The hyperfine ground state of a trapped electron with 52 nuclei

A spin 1/2, S₁, has H = Σ A S₁·I (model values, MHz) with 8 × ¹⁹F (I = 1/2, A = 60), 8 × ³⁹K (I = 3/2, A = 15), 12 × ²³Na (I = 3/2, A = 5) and 24 × ²³Na (I = 3/2, A = 4). Bound the lowest energy E₀.

Bounds are rounded outwards (lower ones down, upper ones up), term by term in the sums for δ. Errors come from the printed bounds.

E₀ is at least the sum of the minima of H's parts, and for spins a ≤ b a dot product lies between −a(b+1) and ab. Nucleus by nucleus, E₀ ≥ −8×60×(1/2)×(1/2 + 1) − 8×15×(1/2)×(3/2 + 1) − 12×5×(1/2)×(3/2 + 1) − 24×4×(1/2)×(3/2 + 1) = −705.

Call the groups' total spins S₂ to S₅. A star of bonds has no sign problem, so by Perron–Frobenius the ground state has each at its largest size, K = 8×1/2 = 4 for S₂, 8×3/2 = 12 for S₃, 12×3/2 = 18 for S₄ and 24×3/2 = 36 for S₅. Lieb–Mattis gives its total spin, S = |4 + 12 + 18 + 36 − 1/2| = 139/2. The collinear state gives E₀ ≤ −(1/2)×(60×4 + 15×12 + 5×18 + 4×36) = −327, and group by group E₀ ≥ −60×(1/2)×(4 + 1) − 15×(1/2)×(12 + 1) − 5×(1/2)×(18 + 1) − 4×(1/2)×(36 + 1) = −369.

Slice the couplings into nested layers, each with one coupling to a sum of spins S(…):
  45 S₁·S₂ ≥ −45×(1/2)×(4 + 1) = −112.5
  10 S₁·S(2,3) ≥ −10×(1/2)×(16 + 1) = −85
  S₁·S(2,3,4) ≥ −1×(1/2)×(34 + 1) = −17.5
  4 S₁·S(2,3,4,5) ≥ −4×(1/2)×(70 + 1) = −142
So E₀ ≥ −357.

For spin 1/2 and A > 0 the ground state has every group up and the central spin down, mixed with single flip-flops. Its energy is −ΣAK/2 − δ, where the secular equation reads δ = Σ A²K/(2ΣAK + 2δ − A). Here 2ΣAK = 1308 and A²K = 60²×4 = 14400, 15²×12 = 2700, 5²×18 = 450, 4²×36 = 576. The right side falls with δ, so upper and lower bounds alternate, starting from half the largest A:
  δ ≤ 30 gives δ ≥ 14400/1308 + 2700/1353 + 450/1363 + 576/1364 ≥ 11 + 1.99 + 0.33 + 0.42 = 13.74
  δ ≥ 13.74 gives δ ≤ 14400/1275.48 + 2700/1320.48 + 450/1330.48 + 576/1331.48 ≤ 11.29 + 2.05 + 0.34 + 0.44 = 14.12
  δ ≤ 14.12 gives δ ≥ 14400/1276.24 + 2700/1321.24 + 450/1331.24 + 576/1332.24 ≥ 11.283 + 2.043 + 0.338 + 0.432 = 14.096
  δ ≥ 14.096 gives δ ≤ 14400/1276.192 + 2700/1321.192 + 450/1331.192 + 576/1332.192 ≤ 11.284 + 2.044 + 0.339 + 0.433 = 14.1
So E₀ ≥ −(1308/4 + 14.1) = −341.1, and E₀ ≤ −341.096.

From above, couple spins of sizes a and b to c (a ⊗ b → c), step by step. In a coupled state Sᵢ acts as gᵢS(X) (projection theorem), with g = 1 at first. Joining X to Y adds the energy G times the product S(X)·S(Y), where G = Σ A gᵢgⱼ over the bonds between them:
  Align S(2,3) to 16: g = 1/4 for spin 4 and 3/4 for spin 12.
  Align S(4,5) to 54: g = 1/3 for spin 18 and 2/3 for spin 36.
  S₁ with S(2,3), 1/2 ⊗ 16 → 31/2: product (255.75 − 0.75 − 272)/2 = −8.5, G = 60×(1/4) + 15×(3/4) = 26.25, energy −223.125; g scales by (0.75 − 8.5)/255.75 = −1/33 and 34/33.
  S(1,2,3) with S(4,5), 31/2 ⊗ 54 → 139/2: product (4899.75 − 255.75 − 2970)/2 = 837, G = 5×(−1/33)×(1/3) + 4×(−1/33)×(2/3) = −13/99, energy −1209/11.
So E₀ ≤ −223.125 − 1209/11 = −29307/88, with S = 139/2.

Diagonalizing 5 states certifies −341.0976 ≤ E₀ ≤ −341.0975 MHz. Measured from the upper end, and relative to the 14.0975 that it gains below the collinear state, the errors are 2581% for nuclei, 198% for groups, 113% for layers, 0.018% for δ's lower bound on E₀ and 57% for the coupled state. At total Sᶻ = 139/2, ⟨Sᶻ⟩ ≈ −0.479 for S₁, 3.983 for S₂, 11.997 for S₃, 18.000 for S₄ and 35.999 for S₅.